The lowest energy per electron in the attractive Hubbard model on the kagome bilayer

Spin-½ electrons move on an infinite two-dimensional lattice with sites A, B, C, D, E and F in each cell. Each cell's bonds, with the far end's cell offset in brackets, are of two types:
  α: A–B, A–C, B–C, D–E, D–F, E–F, B–A(1,0), E–D(1,0), C–A(0,1), F–D(0,1), B–C(1,−1), E–F(1,−1), with t = 1
  β (between the layers): A–D, B–E, C–F, with t = 0.5
Each site has five bonds.

  H = −Σ_bonds t T_ij + Σ_sites U d_i,

with T_ij = Σ_σ (c†_iσ c_jσ + h.c.), n_i = n_i↑ + n_i↓ and d_i = n_i↑ n_i↓. Here U = −1. What is the least x = x_c for which H + xN ≥ 0 at every electron number N? Then −x_c is the infimum of the energy per electron.

Bounds are rounded outwards (lower ones down, upper ones up), and Lanczos's values of Δ up. Percentages come from the printed bounds.

A lower bound on x_c. A pair of energy Δ shows that x_c ≥ −Δ/2. Apply c†_A↑ c†_A↓ + c†_B↑ c†_B↓ + c†_C↑ c†_C↓ + c†_D↑ c†_D↓ + c†_E↑ c†_E↓ + c†_F↑ c†_F↓, summed over the cells R with phase exp(ik·R) at k = (0, 0), to the empty lattice. Lanczos's recursion from this state has the diagonal elements −1, −32/17, −681/442, −4923/2314, ≈−2.2188 and squared couplings 17, 3328/289, 10591/676, ≈12.177. Numbers marked ≈ are rounded from exact fractions, which the later steps use. Two vectors give Δ = −49/34 − √(225/1156 + 17) ≤ −5.5878, and further ones −6.9065, −7.7553 and −8.2409.
A larger basis has every configuration, up to translation, that H reaches in a few steps from a pair within one site. With 108 of them, the lowest Δ is about −7.026 at k = (0, 0), −6.765 at (0, π/2), −6.302 at (0, π), −6.681 at (π/3, −π/3), −6.907 at (π/3, π/3), −5.876 at (2π/3, −2π/3) and −6.583 at (2π/3, 2π/3). At k = (0, 0) the proved bounds are:
steps | configurations | x_c is at least
1 | 36 | 2.8050
2 | 108 | 3.5128
3 | 240 | 3.9148
4 | 432 | 4.1563
5 | 672 | 4.2650
One electron at k = (0, 0) has energy at most −4.5000, so x_c ≥ 4.5, which is better.

An upper bound. Spread the terms of one cell of H + xN over equivalent places in a cluster operator h, or in several (I, II, …). The whole is then a positive sum of symmetric copies of these, so if the empty state is lowest in each, it is an exact ground state. The table has the least x for which this was proved, with each type of term's total shared equally and with the shares optimized. In equal sharing, each of several clusters counts once for every symmetric copy that it has per cell. All sites are equivalent. Sites are named by position, so B10 is site B of cell (1,0).
row | sites | bonds | equal weights | optimized | excess over 4.5 | seconds
(a) | A00 B00; A00 D00 | 1α; 1β | 5.257 | 4.757 | 5.7% | <0.1
(b) | A00 B00 D00 | 1α 1β | 6.299 | 4.676 | 3.9% | <0.1
(c) | A00 B00 C00 D00 | 3α 1β | 5.567 | 4.634 | 3.0% | <0.1
(d) | A00 B00 C00 D00 E00 | 4α 2β | 5.264 | 4.611 | 2.5% | 0.1
(e) | A01 B01 C01 E01 C10 | 4α 1β | 5.685 | 4.608 | 2.4% | <0.1
(f) | A00 B00 C00 D00 E00 F00 | 6α 3β | 4.596 | 4.596 | 2.1% | 0.1
(g) | A01 B01 C01 E01 C10 A11 | 6α 1β | 5.416 | 4.591 | 2.0% | 0.2
(h) | A00 B00 C00 D00 E00 F00 A01 | 7α 3β | 4.851 | 4.580 | 1.8% | 1
(i) | A01 B01 C01 D01 E01 C10 A11 | 7α 2β | 5.370 | 4.579 | 1.8% | 0.8
(j) | A01 B01 C01 D01 E01 F01 C10 A11 | 9α 3β | 4.899 | 4.570 | 1.6% | 3
(k) | A01 B01 C01 E01 A10 B10 C10 A11 | 9α 1β | 5.333 | 4.569 | 1.5% | 3

Row (a), with sites numbered from 1 as listed, has bonds α 12 in I and β 12 in II. At x = 4.76, take
  h on I = −12 T_12 − 5.332(d_1 + d_2)/2 + 25.385(n_1 + n_2)/2.
  h on II = −1.5 T_12 − 0.668(d_1 + d_2)/2 + 3.175(n_1 + n_2)/2.
With 1, 2, … electrons the lowest levels are all positive: about 0.69, 0.02, 23.41, 45.44 on I; 0.09, 0.003, 2.93, 5.68 on II. So x_c ≤ 4.76. The table's 4.757 has a separate certificate, not shown, with less rounded coefficients.

Row (b) has bonds α 12, β 13. At x = 4.68, take
  h = −12 T_12 − 1.5 T_13 − 4.053 d_1 − 3.363 d_2 + 1.416 d_3 + 14.562 n_1 + 12.825 n_2 + 0.693 n_3.
The levels are all positive: about 0.01, 0.02, 1.67, 4.11, 28.10, 50.16. So x_c ≤ 4.68. The table's 4.676 has a separate certificate.

Row (c) has bonds α 12 13 23, β 14. At x = 4.64, take
  h = −9.24(T_12 + T_13)/2 − 2.76 T_23 − 1.5 T_14 − 2.851 d_1 − 3.428(d_2 + d_3)/2 + 0.279 d_4 + 11.302 n_1 + 15.292(n_2 + n_3)/2 + 1.246 n_4.
The levels are all positive: about 0.17, 0.02, 1.67, 3.45, 13.24, 22.16, 36.69, 49.68. So x_c ≤ 4.64. The table's 4.634 has a separate certificate.

Row (e) has bonds α 12 13 23 25, β 24. At x = 4.61, take
  h = −7.544(T_12 + T_23)/2 − 0.807 T_13 − 3.649 T_25 − 1.5 T_24 − 1.856(d_1 + d_3)/2 − 3.405 d_2 − 0.088 d_4 − 0.651 d_5 + 9.307(n_1 + n_3)/2 + 13.29 n_2 + 1.398 n_4 + 3.665 n_5.
The levels are all positive: about 0.12, 0.006, 1.61, 3.15, 6.68, 9.85, 14.94, 19.54, 35.44, 49.32. So x_c ≤ 4.61. The table's 4.608 has a separate certificate.

Row (k) is best, and equal weights reach only 4.596. Result: 4.5 ≤ x_c ≤ 4.569. So no larger complex can lie more than 0.069 per electron below the best of the trial states. The upper bound comes from row (k), by a separate certificate that is not shown.